The occupation of 7a₁ in H₃CNa from energy bounds alone

H₃CNa has C–Na in that order along the threefold axis z, and one H in the yz plane. It has C–H = 1.10 Å, C–Na = 2.32 Å and ∠HCNa = 111°. Ĥ is the Coulomb Hamiltonian of 8 electrons (12 more are frozen) in 8 orbitals: 5a₁² 2e⁴ 6a₁² of Hartree–Fock (RHF) in cc-pVDZ, and the span of their 4 most occupied MP2 natural virtuals. Its rounded integrals define a finite-basis problem, not the continuum one. Energies are in mEh, with totals counted from E(RHF) = −201.417 Eh. The Fock levels are 5a₁ −811 (53% on C), 2e −447 (53% on C), 6a₁ −247 (77% on C), 7a₁ 409, 3e 666 (52% on H) and 8a₁ 704 (50% on H). Percentages are uncertified weights of orbitals on sets of like atoms and, below, of vectors in excitations i → a of the RHF determinant (only the largest are listed).

ψ is the lowest of 924 ¹A′ states (in Cs), and A is the occupation of 7a₁, the number of electrons in that orbital. Operators are projected on these states. Enclose ⟨A⟩ in ψ from the concavity of the lowest energy of Ĥ + λA, using a sharp floor under the second level and these trial states, found anew at each λ in fixed orbitals: Ritz vectors in the Hartree–Fock determinant's Krylov spaces. Bounds are rounded outwards. Widths are taken from the printed bounds; other table entries, intermediate steps and diagnostics use unrounded values.

As exceptions, the worked example's bounds on ⟨A⟩, its δ, each λ* and ratios quoted in the text come from the printed numbers. The Ritz bound U is rounded up, and Temple's L down.

The RHF value is 0. A's spectrum lies between A₋ = 0 and A₊ = 2. With ψ as a trial state, the lowest ¹A′ level of Ĥ + λA obeys E₀(λ) ≤ E₀(0) + λ⟨A⟩. So ⟨A⟩ is enclosed by a Ritz bound U ≥ E₀(0) and Temple's L = E − σ²/(β − E) ≤ E₀(±λ), where E and σ are a trial state's mean energy and spread. β is the second level (at λ = 0, 89% 6a₁ → 7a₁) rounded down, and is proved by an untimed Cholesky factorization after lifting the lowest state. λ is in mEh.

Krylov 6 (6 functions) has U = −86.434. At λ = 100, L = −82.8759 − 9.3328²/(450 + 82.8759) ≈ −83.040, so ⟨A⟩ ≥ (−83.040 + 86.434)/100 ≈ 0.033. At λ = −50, L = −88.6978 − 17.740²/(310 + 88.6978) ≈ −89.488, so ⟨A⟩ ≤ (−86.434 + 89.488)/50 ≈ 0.062.
λ | E | σ | β | L | ⟨A⟩
−200 | −99.533 | 39.6 | 166 | −105.426 | ≤ 0.095
−100 | −91.453 | 22.7 | 263 | −92.905 | ≤ 0.065
−50 | −88.698 | 17.7 | 310 | −89.488 | ≤ 0.062
−20 | −87.291 | 15.4 | 339 | −87.849 | ≤ 0.071
−10 | −86.855 | 14.7 | 348 | −87.355 | ≤ 0.093
0 | −86.434 | 14.1 | 358 | −86.881 | –
20 | −85.633 | 12.9 | 376 | −85.994 | ≥ 0.022
50 | −84.523 | 11.4 | 404 | −84.788 | ≥ 0.032
100 | −82.876 | 9.33 | 450 | −83.040 | ≥ 0.033
200 | −80.150 | 6.90 | 480 | −80.235 | ≥ 0.030
500 | −74.591 | 5.64 | 483 | −74.648 | ≥ 0.023

Summed over excited states, the uncertified curvature −E₀″(0) is χ = 2×0.200²/753 (80% 6a₁² → 7a₁²) + 2×0.102²/1360 (39% 2e 6a₁ → 7a₁ 3e) + 2×0.0578²/1587 (30% 5a₁ 2e → 7a₁ 3e) + … ≈ 0.000147. If the uncertainty δ = U − L(0) = 0.447 and χ stayed constant, ±λ would give a width of 2δ/λ + χλ, which is least, 0.023, at λ* = √(0.894/0.000147) ≈ 78. Of the actual 0.029, rounding aside, about 53% comes from the errors of L, 38% from curvature and the rest from the error of U. Upper bounds E cannot replace L: doing so at λ = ±5 would claim [0.04104, 0.04173], and miss the true 0.04212.

For each trial space, trying round λ in a range set by λ*, the excitation gap and A's spread, and with the width in units of 0.0421, the distance from RHF's 0 to the uncertified true 0.0421:
trial | dimension | ms each | δ | λ* | best λ tried | lower | upper | width
RHF | 1 | <0.1 | 420 | 2400 | 2000, −200 | A₋ | A₊ | 48
Krylov 2 | 2 | 2 | 48 | 810 | 2000, −200 | A₋ | 0.54 | 13
Krylov 4 | 4 | 3 | 4.2 | 240 | 200, −100 | 0.02 | 0.14 | 2.9
Krylov 6 | 6 | 4 | 0.45 | 78 | 100, −50 | 0.033 | 0.062 | 0.69
Krylov 8 | 8 | 6 | 0.013 | 13 | ±10 | 0.0401 | 0.0444 | 0.10
Krylov 12 | 12 | 8 | 0.00036 | 2.2 | ±2 | 0.04179 | 0.04246 | 0.016

From Krylov 6 to Krylov 12, δ shrinks 1200-fold and the width 43-fold. The largest changes of occupation from RHF are 2e −0.049, 6a₁ −0.043, 7a₁ +0.042, 3e +0.047 and 8a₁ +0.021 (uncertified).

Varying C–H, with new orbitals, Krylov 12 gives:
C–H | RHF value | β − U | δ | λ | lower | upper
1.00 Å | 0 | 431 | 0.00050 | ±2 | 0.04382 | 0.04467
1.10 Å | 0 | 445 | 0.00036 | ±2 | 0.04179 | 0.04246
1.30 Å | 0 | 439 | 0.00032 | ±2 | 0.03694 | 0.03748
1.50 Å | 0 | 317 | 0.00061 | ±2 | 0.06404 | 0.06505
1.80 Å | 0 | 208 | 0.0050 | ±5 | 0.1317 | 0.1368

So ⟨A⟩ is lower at 1.30 Å than at any other value shown.